Casimir bounds for Ni₈Fe₆ as a rhombic dodecahedron

Sites 1, 3, 5, 7, 9, 11, 13, 14 are Ni²⁺ (s = 1); sites 2, 4, 6, 8, 10, 12 are Fe³⁺ (s = 5/2). H = Σ J Sᵢ·Sⱼ over 24 bonds (model values, cm⁻¹):
J = 30 on the path 1–2–…–13, 1–4, 1–6, 2–7, 2–13, 3–12, 4–11, 5–10, 6–9, 8–13, 8–14, 10–14, 12–14
Bound E₀, the lowest of its 3.1×10⁸ energies, by splitting H into solvable pieces.

Bounds, including those in the coupled state's steps, are rounded outwards (lower ones down, upper ones up). Gaps, the slack and its shares come from the printed numbers.

If H is a sum of pieces, E₀ is at least the sum of their lowest eigenvalues. S(A) sums the spins on the sites A, so S(A)² = Σ s(s+1) + 2Σ Sᵢ·Sⱼ. Two such spins of sizes a and b, coupled to c (written a ⊗ b → c), have S(A)·S(B) = [c(c+1) − a(a+1) − b(b+1)]/2. Images are under the 48 symmetries generated by (3 7)(4 6)(8 12)(9 11), (2 4)(5 7)(8 10)(11 13) and (1 3 13 7)(4 12 8 6)(5 11 14 9).

Minimizing each bond, E₀ ≥ −24×30×1×(5/2 + 1) = −2520. That would need S₁·S(2,4,6) = −3×3.5 = −10.5, below its minimum −8.5.

A star is a site with some of its neighbours. A linear program shares the couplings among stars:
  30 S₁·S(2,4,6) ≥ −30×1×(15/2 + 1) = −255 [8 images]
So E₀ ≥ −8×255 = −2040. Bicliques such as S(1,3)·S(2,4) gain nothing.

Any state's mean energy bounds E₀ from above. A collinear state with 2, 4, 6, 8, 10, 12 down satisfies every bond and gives −24×75 = −1800. In a coupled state Sᵢ acts as gᵢS(A) (projection theorem), with g = 1 at first. Joining A to B adds the energy K times the product S(A)·S(B), where K = Σ J gᵢgⱼ over the bonds between them:
  Align S(1,5,7,9) to 4: g = 1/4.
  Align S(2,8,12) to 15/2: g = 1/3.
  Align S(3,11) to 2: g = 1/2.
  Align S(4,10) to 5: g = 1/2.
  S(2,8,12) with S₁₃, 15/2 ⊗ 1 → 13/2: product (48.75 − 63.75 − 2)/2 = −8.5, K = 3×30×(1/3) = 30, energy −255; g scales by (63.75 − 8.5)/48.75 = 17/15 and −2/15.
  S(2,8,12,13) with S(4,10), 13/2 ⊗ 5 → 23/2: product (143.75 − 48.75 − 30)/2 = 32.5, K = 0, energy 0; g scales by (48.75 + 32.5)/143.75 = 13/23 and 10/23.
  S(2,4,8,10,12,13) with S(3,11), 23/2 ⊗ 2 → 19/2: product (99.75 − 143.75 − 6)/2 = −25, K = 3×30×(221/1035)×(1/2) + 3×30×(5/23)×(1/2) = 446/23, energy −11150/23; g scales by (143.75 − 25)/99.75 = 25/21 and −4/21.
  S(2,3,4,8,10,11,12,13) with S₁₄, 19/2 ⊗ 1 → 17/2: product (80.75 − 99.75 − 2)/2 = −10.5, K = 2×30×(1105/4347) + 30×(125/483) = 1450/63, energy −725/3; g scales by (99.75 − 10.5)/80.75 = 21/19 and −2/19.
  S(2,3,4,8,10…14) with S₆, 17/2 ⊗ 5/2 → 11: product (132 − 80.75 − 8.75)/2 = 21.25, K = 0, energy 0; g scales by (80.75 + 21.25)/132 = 17/22 and 5/22.
  S(1,5,7,9) with S(2,3,4,6,8,10…14), 4 ⊗ 11 → 7: product (56 − 20 − 132)/2 = −48, K = 4×30×(18785/86526)×(1/4) + 4×30×(2125/9614)×(1/4) + 4×30×(5/22)×(1/4) > 19.9622, energy < −958.18.
So E₀ ≤ −255 − 11150/23 − 725/3 − 958.18 < −1939.6, with S = 7.

method | certified E₀ | relative gap to −2007.7
24 bonds | ≥ −2520.0 | 26%
+ 98 stars | ≥ −2040.0 | 1.6%
+ 12 bicliques | ≥ −2040.0 | 1.6%
+ mixtures of S(A)², S(B)², S(A)·S(B) on pairs, ≤ 6 connected sites, stars or bicliques (0.1 s) | ≥ −2040.0 | 1.6%
SDP, ⟨O†O⟩ ≥ 0 for O linear in the spins (7 moments, <0.1 s) | ≥ −3012.0 | 50%
SDP, O quadratic (145 moments, 0.3 s) | ≥ −2010.5 | 0.14%
collinear | ≤ −1800.0 | 10%
coupled | ≤ −1939.6 | 3.4%
matrix-product state (80 multiplets kept, S = 7, 4 s) | ≤ −2007.7 | 0

Uncertified ⟨Sᵢ·Sⱼ⟩, averaged over images, in the matrix-product state (coupled state in brackets): −2.79 (−2.69) on 1–2. The last split's slack, −2007.7 + 2040 = 32.3, divides among its pieces by how far their means in that state (from unrounded correlations) exceed their minima:
piece | mean | minimum | share with images
30 S₁·S(2,4,6) | −250.97 | −255 | 100%